A bulk donor with uniaxial chiral spin–orbit coupling, in a Zeeman field

In effective atomic units, H = ½p² + 1.5(σ_xp_x + σ_yp_y) + 0.2σ_zp_z − 0.2σ_z − 1/r, with Pauli matrices σ. Enclose E, the lowest level with J_z = L_z + σ_z/2 = 1/2, in the 3D continuum.

Bounds, including intermediate ones, are rounded outwards (lower ones down, upper ones up). Gaps and percentages come from the printed numbers.

Without the attraction, H₀ has the lowest band ½p² − √((1.5p_x)² + (1.5p_y)² + (0.2p_z − 0.2)²). At its minimum the spin makes an angle with the field whose cosine is 20/221, and the energy is E₀ = −1.5²/2 − 0.2²/4.42 ≈ −1.13405.

Absorbing the coupling into a matrix gauge field costs at most (0.04 + 2.25 + 2.25)/2, so the diamagnetic inequality gives E ≥ −0.5 − 2.27 − 0.2 = −2.97. Giving 0.2p² to the attraction puts its lowest level in this sector, n = 1, at −0.5/0.4. Then the band of H₀ − 0.2p² starts at −1.5²/1.2 − 0.6·0.2²/4.42 ≥ −1.8805. Together, E ≥ −3.1305. From above, the trial function e^(−λr) with nℓ, m, spin = 1s, 0, ↑ has ⟨H⟩ = 0.5λ² − λ − 0.2, and λ = 1 gives E ≤ −0.7.

To prove E ≥ ε, show that H − ε has no negative eigenvalue. For a share t of the kinetic energy, write H − ε = [t(p² + λ²)/2 − 1/r] + W. The bracket is diagonal in the Sturmians, which are Coulomb functions with the common exponent λ and ⟨1/r⟩ = 1, here times i^ℓ. Its entries are tλn − 1, with n = radial nodes + ℓ + 1, so only the first few are negative. If W ≥ 0, then W ≥ WP(PWP)⁻¹PW for any projector P (Aronszajn), and with P on a few Sturmians that leaves a finite matrix. For one function φ, with w = ⟨s, Wφ⟩ on each Sturmian s, the determinant changes sign, so that one negative eigenvalue is lifted, if ⟨φ, Wφ⟩ + Σw²/(tλn − 1) < 0. Sturmians left out of a table have w = 0.

Take t = 0.32, λ = 2.2 and ε = −2.5. Then the band of H₀ − 0.16p² starts at −1.5²/1.36 − 0.68·0.2²/4.42 ≥ −1.66057. That is at least ε + tλ²/2 = −1.7256, so W ≥ 0. For the single Sturmian φ with nℓ, m, spin = 1s, 0, ↑,
  Wφ = [1.496/r + 0.08 + 1.5(σ_xp_x + σ_yp_y) + 0.2σ_zp_z − 0.2σ_z]φ.
The table has each operator's element between s and φ at λ = 1. By scaling, w is their sum with the weights 0.08/2.2 ≈ 0.036364, 1.5, 0.2 and −0.2/2.2 ≈ −0.090909, plus 1.496 for s = φ.
s (nℓ, m, spin) | overlap | σ_xp_x + σ_yp_y | σ_zp_z | σ_z | w | tλn − 1 | w²/(tλn − 1)
1s, 0, ↑ | 1 | 0 | 0 | 1 | 1.4415 | −0.296 | −7.0200
2s, 0, ↑ | −√2/2 | 0 | 0 | −√2/2 | 0.038569 | 0.408 | 0.00365
2p, 1, ↓ | 0 | −1 | 0 | 0 | −1.5000 | 0.408 | 5.5147
2p, 0, ↑ | 0 | 0 | √2/2 | 0 | 0.14142 | 0.408 | 0.049019
The last column and ⟨φ, Wφ⟩ = 1.4415 add up to −0.011 < 0. That lifts the bracket's only negative entry, so E ≥ −2.5.

A mixture φ = Σ c·s does better, at t = 0.28, λ = 2 and ε = −2.22. Then the band of H₀ − 0.14p² starts at −1.5²/1.44 − 0.72·0.2²/4.42 ≥ −1.56902. That covers ε + tλ²/2 = −1.66. With ⟨X⟩ for ⟨s, Xφ⟩ at λ = 2,
  w = ⟨s, Wφ⟩ = 1.44·n·c + 0.22⟨1⟩ + 1.5⟨σ_xp_x + σ_yp_y⟩ + 0.2⟨σ_zp_z⟩ − 0.2⟨σ_z⟩.
s (nℓ, m, spin) | c | ⟨1⟩ | ⟨σ_xp_x + σ_yp_y⟩ | ⟨σ_zp_z⟩ | ⟨σ_z⟩ | w | tλn − 1 | w²/(tλn − 1)
1s, 0, ↑ | 15 | 7.500 | −6.000 | −0.7071 | 7.500 | 12.61 | −0.44 | −361.4
2s, 0, ↑ | 0 | −5.303 | 0 | 0 | −5.303 | −0.1061 | 0.12 | 0.094
2p, 1, ↓ | 6 | 6.000 | −15.00 | 0 | −6.000 | −2.700 | 0.12 | 60.75
2p, 0, ↑ | −1 | −1.0000 | 0 | 10.607 | −1.0000 | −0.7786 | 0.12 | 5.052
3s, 0, ↑ | 0 | 0 | 3.464 | 0.4082 | 0 | 5.278 | 0.68 | 40.97
3p, 1, ↓ | 0 | −3.000 | 0 | 0 | 3.000 | −1.260 | 0.68 | 2.335
3p, 0, ↑ | 0 | 0.5000 | 0 | 0 | 0.5000 | 0.01000 | 0.68 | 1.5e-4
3d, 1, ↓ | 0 | 0 | 1.4142 | −6.0000 | 0 | 0.9213 | 0.68 | 1.2
3d, 0, ↑ | 0 | 0 | 4.899 | −1.155 | 0 | 7.118 | 0.68 | 74.51
Here Σ cw = 173.7 and the last column sums to −176.5. Their total is negative, so E ≥ −2.22.

Now P takes all Sturmians with n ≤ N. The upper bound is Rayleigh–Ritz's in the same shells, with its own λ, and both are checked in interval arithmetic.
N | functions | λ | t | lower | upper | gap/binding | seconds, given λ
1 | 1 | 2.2 | 0.32 | −2.50 | −0.7 | 2.1 | 0.009
2 | 4 | 2.1 | 0.27 | −2.18 | −1.75 | 0.49 | 0.009
3 | 9 | 2.1 | 0.25 | −2.062 | −1.922 | 0.16 | 0.009
5 | 25 | 2.1 | 0.238 | −2.0108 | −2.0003 | 0.012 | 0.01
7 | 49 | 2.1 | 0.237 | −2.00681 | −2.00613 | 7.8e-4 | 0.02
10 | 100 | 2.1 | 0.237 | −2.0065535 | −2.0065450 | 9.7e-6 | 0.03
14 | 196 | 2.1 | 0.23 | −2.006550373 | −2.006550346 | 3.1e-8 | 0.04
With E₀ = −2005/1768, the binding energy obeys 0.872500572 ≤ E₀ − E ≤ 0.872500600, and relative gaps use its lower end. The earlier lower bounds fall short of the best upper one by 110% (diamagnetic inequality), 129% (shared kinetic energy), 57% (one-function projection) and 24% (mixture).

Perturbation theory from −1/2 adds −0.2 at first order, and −2.27 (ℓ = 1) at second order. Its total, −2.970, is below the best lower bound by 110% of the binding energy.

Keeping only the lowest angular momenta, at N = 7 and the same λ, with t searched afresh:
max ℓ | its weight in ψ at N = 14 (uncertified) | lower | upper
0 | 0.5310 | −2.47 | −0.6
1 | 0.3612 | −2.15 | −1.83
2 | 0.0777 | −2.051 | −1.954
3 | 0.0231 | −2.017 | −1.995
4 | 0.0053 | −2.0093 | −2.0033

The best Ritz function's moments (uncertified), with the first trial's in brackets, are ⟨1/r⟩ ≈ 1.41 (1.00), ⟨r⟩ ≈ 1.03 (1.50), ⟨σ_xp_x + σ_yp_y⟩ ≈ −1.67 (0), ⟨σ_zp_z⟩ ≈ −0.0420 (0) and ⟨σ_z⟩ ≈ 0.232 (1.00).

Other levels, bounded the same way:
sector | level | lower | upper | level − E ≥ | ≤
J_z = −1/2 | 1 | −1.94875 | −1.94873 | 0.05780 | 0.05783
J_z = 3/2 | 1 | −1.59004 | −1.59003 | 0.41651 | 0.41653
J_z = −3/2 | 1 | −1.57437 | −1.57436 | 0.43218 | 0.43220

Varying the Zeeman field:
Zeeman field | E₀ | binding at least | at most
0 | −1.125 | 0.84381 | 0.84383
0.1 | −1993/1768 | 0.85823 | 0.85825
0.2 | −2005/1768 | 0.87250 | 0.87251
0.4 | −2053/1768 | 0.90021 | 0.90022
0.8 | −2245/1768 | 0.94957 | 0.94959